Umbrella motion of 4-cyanoaniline

Let x measure the pyramidal distortion at the N of NH₂ in 4-cyanoaniline (SMILES N#Cc1ccc(N)cc1), as mass-weighted distance from planarity along a relaxed path, in units of 0.62 √u Å. In cm⁻¹, on the whole line,

H = −43.9 d²/dx² + V, V = −1037.8x² + 814.3x⁴.

V was fitted to MP2/def2-TZVP energies for |x| ≤ 1.0 (rms error 4 cm⁻¹); the rounded numbers define H. Bound the lowest even and odd levels, E₀ and E₁, and their difference δ. All claims are about this model, not about experiment.

Bounds, including derived ones and any figure marked "at most", are rounded outwards (lower ones down, upper ones up). Widths, ratios and the percentage come from the printed numbers.

V has minima of −330.7 at x = ±0.798, with harmonic quantum 603.7. A tangent to V as a function of x² is an oscillator that lies under it:

V ≈ −347.2 + 25.6758x² + 814.3(x² − 0.653)².

Dropping the last term gives E₀ ≥ −314, from −347.2 + √(43.9·25.6758). That falls short of the best upper bound below by 92% of the zero-point energy, 219.8. The tangent at x² = 0.75 gives E₁ ≥ −189, from −458.0 + 3√(43.9·183.65).

Bazley and Fox keep part of what was dropped: R² ≥ RPR for any projector P. For that take

V = −6848.263 + 3685.14x² + 814.3(x² − 2.9)².

Its oscillator has states |n⟩ at −6848.263 + 402.216(2n + 1), and R = x² − 2.9 has ⟨n|R|n⟩ = 0.05457(2n + 1) − 2.9 and ⟨n + 2|R|n⟩ = 0.05457√((n + 1)(n + 2)). The rest of V is 814.3R². With P on the first N states of a given parity, only finitely many levels move. For N = 1, R|0⟩ = −2.845|0⟩ + 0.07718|2⟩, so the even block is

[146.9, −178.8; −178.8, −4832.3],

with lowest eigenvalue at least −4839; the first unmoved even level is −3228. The smaller of the two bounds E₀, and is still below the tangent bound. Upper ends in the table are Ritz values in the same N + 1 states.

N | E₀ | E₁ | δ | width/final δ | time
1 | [−4839, 6] | [−4038, 155] | [−4044, 4994] | 100 | 7 ms
2 | [−3240, −67] | [−2447, 28] | [−2380, 3268] | 64 | 7 ms
4 | [−183, −109] | [−23.9, −21.8] | [85, 162] | 0.87 | 9 ms
6 | [−110.920, −110.850] | [−22.267, −22.217] | [88.58, 88.71] | 0.0015 | 9 ms
8 | [−110.852343, −110.852264] | [−22.22002, −22.21983] | [88.63224, 88.63252] | 3.2×10⁻⁶ | 10 ms
10 | [−110.85226706, −110.85226684] | [−22.21984141, −22.21984061] | [88.632425, 88.632427] | 2.3×10⁻⁸ | 10 ms

The two brackets separate at N = 4. At N = 4 the lower bound on E₀ is off by at most 73 and the upper one by at most 1.9. The last row also gives E₂ in [326.63020, 326.63022] and E₃ in [676.68309, 676.68311]. Since E₀ < V(0) = 0, the ground state of 4-cyanoaniline dips at planarity; the higher eigenvalues of the last row's matrices show that exactly 2 levels lie below the barrier. E₃ − E₂ is 3.9 times δ. The semiclassical estimate 603.7·exp(−0.214)/√(eπ) = 167, with the barrier integral at the harmonic level, is 1.88 times δ.

With the same V and other masses, and R chosen afresh for each:

change | kinetic coefficient | N | E₀ | δ | lower end/88.632425
D for H on the N of NH₂ | 24.5 | 10 | [−145.593, −145.592] | [33.303, 33.304] | 0.376
T for H on the N of NH₂ | 17.7 | 10 | [−164.526, −164.525] | [16.682, 16.683] | 0.188

Gaps and ratios use the printed bounds unless stated. Intermediate decimals and uncertified values are each rounded from full precision. The final bounds are the row N = 10, and the worked block is the row N = 1.